Delsarte–Yudin bounds for 35 particles on the sphere S⁴ with the long-range repulsion −r³

N = 35 classical particles lie on the unit sphere in ℝ⁵, and r is the chord between two. The energy E sums −r³ over all 595 pairs, and E₀ is its minimum. Particles may coincide.

Bounds, including those on the energy's second difference in N, are rounded outwards (lower ones down, upper ones up) after allowing for numerical error, which can move even a round value. Gaps and the slack on the trial come from the printed bounds.

With t = x·y = 1 − r²/2, a pair has f(t) = −(2 − 2t)^(3/2). The zonal polynomials of S⁴ are P₁ = t, P₂ = (5t² − 1)/4, P₃ = (7t³ − 3t)/4, P₄ = (21t⁴ − 14t² + 1)/8, P₅ = (33t⁵ − 30t³ + 5t)/8, … By the addition theorem, each structure factor S_k = 1 + (2/35) Σ_pairs P_k(t) is a sum of squares. For h = Σ c_k P_k,
E = 612.5 c₀ − 17.5 h(1) + Σ_pairs (f − h) + 17.5 Σ_(k≥1) c_k S_k,
so E₀ ≥ 612.5 c₀ − 17.5 h(1) if h ≤ f and c₁, c₂, … ≥ 0. Numerically f = −3.05 + 4.16 P₁ − 0.895 P₂ − 0.128 P₃ − 0.0414 P₄ − 0.0180 P₅ − 0.00924 P₆ + … The negative P₂ term rules out h = f.

Linear programs find h, and interval arithmetic proves h ≤ f. The dual optimum (uncertified) gives a particle w partners at each contact point t, and its first negative S_k shows the least degree worth trying next.
degree | t (w) with w ≥ 0.01 | f(t) | lower bound | next S_k ≤ −0.002 (k ≤ 20) | seconds
1 | −1 (17.5), 1 (16.5) | −8, 0 | −2450.01 | – | 0.02

The best of 300 descents puts the particles on 2 sites, to within r = 0.02: 1 site holding 18 and 1 site holding 17. Pairs of sites lie at t = −1 (×1). Its S_k start 0.029, 35, 0.029, 35, 0.029, 35. Its verified energy gives −2450.01 ≤ E₀ ≤ −2447.99. Random positions average −1813.3, so the correlation energy (the amount that the upper bound saves) is 634.7. Relative to the correlation energy, the gap is 0.32% at degree 1.

A short certificate is exactly
h = −4.0001 + 4 P₁,
with h ≤ f proved on 17 subintervals. It has h(1) = −0.0001 against f(1) = 0, so E₀ ≥ −2450.06. Its slack on the trial is 2.07. From unrounded values, S₁ supplies 97.1% of that. The table shares out the rest, assigning the trial's pairs to the nearest local minimum of f − h.
t | P₁ | f | h | pairs | share of slack
−1 | −1 | −8.0000 | −8.0001 | 306 | 1.5%
1 | 1 | 0 | −0.0001 | 289 | 1.4%

The same h gives E₀ ≥ −2.00005N² + 0.00005N for every N.
N | lower | trial's sites × occupancy | upper
33 | −2178.06 | 1×17 + 1×16 | −2175.99
34 | −2312.0561 | 2×17 | −2311.9999
35 | −2450.06 | 1×18 + 1×17 | −2447.99
36 | −2592.0630 | 2×18 | −2591.9999
37 | −2738.07 | 1×19 + 1×18 | −2735.99
With the best bounds for 35, this puts E₀(36) − 2E₀(35) + E₀(34) between −8.2 and −3.9.

Must particles come close? If all pairs have r ≥ r₀, h ≤ f is only needed there, and degree 20 gives E ≥ −2449.66 for r₀ = 0.02 and E ≥ −2447.88 for r₀ = 0.05. The last exceeds the upper bound, so every ground state has a pair with r < 0.05.